Where the heavier nuclei go in HeH₅⁶⁺ as a piece of the diamond lattice

Sites 1–6 are fixed at (0,0,1), (1,1,0), (2,2,1), (3,3,0), (4,4,1) and (5,5,0), in units of 0.7/√3. Arrangement I has He on 1; II has He on 2; III has He on 3. The other sites hold protons. An electron in ℝ³ has H = −½Δ − Σ Zᵢ/rᵢ in atomic units, Zᵢ being the 6 charges and rᵢ its distances to them. How do I, II and III rank by the ground energy E, and by E + U with the nuclear repulsion U?

Bounds are rounded outwards (lower ones down, upper ones up). Differences and the percentage come from the printed bounds.

First, each one's point group, its repulsion, and the upper bound from an atomic orbital exp(−Zᵢrᵢ) on the best site:
I (Cs): U = 6/0.7 + 5/√(3.92/3) + 4/√(9.31/3) + 3/√(15.68/3) + 2/√8.33 is in [17.2213, 17.2214]. Site 1 feels the potential 1/0.7 + 1/1.14 + 1/1.76 + 1/2.29 + 1/2.89 ≈ 3.66, and gives E ≤ −5.41.
II (Cs): U = 7/0.7 + 5/√(3.92/3) + 4/√(9.31/3) + 3/√(15.68/3) + 1/√8.33 is in [18.3034, 18.3035]. Site 2 feels the potential 2/0.7 + 1/1.14 + 1/1.76 + 1/2.29 ≈ 4.74, and gives E ≤ −6.28.
III (Cs): U = 7/0.7 + 6/√(3.92/3) + 4/√(9.31/3) + 2/√(15.68/3) + 1/√8.33 is in [18.7408, 18.7409]. Site 3 feels the potential 2/0.7 + 2/1.14 + 1/1.76 ≈ 5.18, and gives E ≤ −6.69.

By Lieb's monotonicity theorem, E can't fall if none of the 15 distances shrinks. No matching of equal nuclei does that for any two of I, II and III.

Write E = −k²/2. Relative to −½Δ + k²/2, each k/rᵢ has the eigenvalue 1/n on the nth shell of Sturmians (hydrogen orbitals with exponent k) about its site. Raising these to 1/(N+1) past shell N can only strengthen the attraction, and dropping them only weaken it, so finite matrices enclose E (Birman–Schwinger). The table has these enclosures, and how many of the 3 pairs they order.
N | I | II | III | by E | by E+U | time
2 | [−7.44, −4.60] | [−7.82, −5.09] | [−7.91, −5.31] | 0 | 0 | 40 ms
4 | [−6.40, −5.84] | [−6.93, −6.36] | [−7.18, −6.72] | 1 | 1 | 60 ms
6 | [−6.28, −6.12] | [−6.82, −6.66] | [−7.10, −6.99] | 3 | 2 | 0.1 s
8 | [−6.247, −6.191] | [−6.786, −6.727] | [−7.080, −7.038] | 3 | 3 | 0.6 s
10 | [−6.239, −6.210] | [−6.778, −6.747] | [−7.074, −7.051] | 3 | 3 | 2.4 s

With the best bounds above, the differences in E are II − III in [0.273, 0.327] and I − II in [0.508, 0.568]. So III < II < I. The widest enclosure is 3.8% of the least difference between III and I, 0.812. The differences in E + U are II − I in [0.514, 0.575] and III − II in [0.110, 0.165]. So I < II < III.